Bose–Hubbard model on the honeycomb lattice at filling 1

Each site of the infinite honeycomb lattice holds any number of bosons, n = b†b. A site has 3 neighbours.
H = −Σ_⟨ij⟩ K_ij + Σ u_i, with K_ij = b_i†b_j + h.c. and u = 15n(n − 1).
Bound e, the lowest energy per site at mean density ⟨n⟩ = 1.

Bounds and percentage ranges are rounded outwards (lower ends down, upper ends up). Gaps and other percentages come from the printed numbers.

Anderson's bound writes H as a sum of overlapping cluster Hamiltonians h, each at least its lowest level. A chemical potential handles the density: replacing u by v = u − 2n shifts e by −2. Each h conserves N = Σ n, so small N can be diagonalized (levels at or near the minimum are rounded down, to certified floors). For the tail of large N, h is bounded by a sum of one-site floors, since ±K_ij ≤ n_i + n_j.
A bond has h = −K₁₂ + (1/3)(v₁ + v₂). On |1, 1⟩, |2, 0⟩ (symmetrized) it is [−4/3, −2; −2, 26/3]. For N = 0…2 the lowest levels are 0, −1.667, −1.7185. For whole n the floor is 5n² − (20/3)n ≥ 8n − 29/3 on each end, so h ≥ 8N − 58/3, which is at least 4.6666 from N = 3 on. So e ≥ 2 + 3/2 × (−1.7185) ≥ −0.578.

For the star of bonds around a site, let h be 0.86u − 12.44n at the centre, plus the mean of 0.14u − 2.5n − 1.5K over its 3 neighbours. For N = 0…8 the lowest levels are 0, −12.504, −13.5, −14.398, −15.1844, −14.887, −14.402, −13.708, −12.11. For whole n the floor is 12.9n² − 26.84n ≥ 1.5n − 15.44 on the centre and 0.7n² − (61/30)n ≥ 1.5n − 4.3 on each of 3 tips, so h ≥ 1.5N − 28.34, which is at least −14.84 from N = 9 on. The stars add up to H with u replaced by u − 14.94n, so e ≥ 14.94 − 15.1844 ≥ −0.245.

Trial states bound e from above. The best Gutzwiller product of one-site states that was found has n = 1. On-site energy 0 and hopping 0 give e ≤ 0.000. Products of clusters of 2 sites, holding 1/3 of the bonds, give −0.066. Those of 4 sites, holding 1/2 of the bonds, give −0.099. A pair gas starts from n = 1 everywhere, with energy 0. Exciting a bond to (|2, 0⟩ + |0, 2⟩)/√2 costs Δ = 30, with matrix element τ = 2. Let ψ be the square root of a distribution that excites disjoint bonds with weight y² each, y = 0.065. As ψ ≥ 0 and no off-diagonal element of H is positive, other hops can be dropped, and a bond that is excited with probability w adds at most w(Δ − 2τ/y). The monomer–dimer recursion gives w ≥ 0.004137. With 3/2 bonds per site that adds at most −0.195, so e ≤ −0.195.

In the table, a cluster's bonds first have equal weights within a class, each with its share of its ends. Then each u, n and bond gets its own weight. The chemical potential is optimized for every entry. Sectors up to the listed N are certified one by one, on symmetric states, which hold the lowest level by Perron–Frobenius. A double star is a bond and every bond that touches it. Gaps from the reweighted bounds to −0.195 are relative to T = 0.382, the size of the retained hopping energy in the pair gas.
clusters | sites | N ≤ | states in the largest sector | e ≥ (equal) | e ≥ (reweighted) | gap | seconds
bonds | 2 | 24 | 13 | −0.578 | −0.578 | 100% | 0.05
stars | 4 | 8 | 41 | −0.306 | −0.245 | 13% | 0.07
double stars | 6 | 13 | 1428 | −0.283 | −0.221 | 6.8% | 0.7
hexagons | 6 | 11 | 392 | −0.300 | −0.300 | 27% | 0.1

Once averaged over the lattice's symmetries, a state has the same ⟨n⟩, ⟨u⟩ and ⟨K⟩ throughout each class, and reweighting exploits that. The optimum of the equally weighted double stars has these uncertified averages:
part | averages | its best share of the class's u or K
α: 2 sites of degree 3 | ⟨n⟩ = 1.00, ⟨u⟩ = 0.37 | 0.93
β: 4 sites of degree 1 | ⟨n⟩ = 1.00, ⟨u⟩ = 0.17 | 0.07
1 bond α–α | ⟨K⟩ = 0.28 | 0.35
4 bonds α–β | ⟨K⟩ = 0.41 | 0.65
After reweighting, ⟨u⟩ = 0.24 on sites and ⟨K⟩ = 0.31 on bonds. Leaving the weights of n, of u or of the bonds unoptimized gives −0.249, −0.276 or −0.243. With all weights free, also making equivalent sites agree on every P(n) up to n = 4 adds nothing visible. At the reweighted optimum (−0.221) the 6-site cluster has N = 6. Thus −0.221 ≤ e ≤ −0.195, and the Gutzwiller bound is too high by 51% to 58% of T.

With the hopping scaled by s, using reweighted double stars:
s | e ≥ | Gutzwiller e ≤ | its largest |⟨b⟩|
1/4 | −0.013 | 0.000 | 0
1/2 | −0.053 | 0.000 | 0
3/4 | −0.121 | 0.000 | 0
5/4 | −0.355 | 0.000 | 0
3/2 | −0.527 | 0.000 | 0
2 | −0.998 | −0.100 | 0.47
As e is concave in s, the true hopping energy at s = 1 is at least (−0.355 + 0.195)/0.25 = −0.64 and at most (−0.195 + 0.121)/0.25 = −0.296.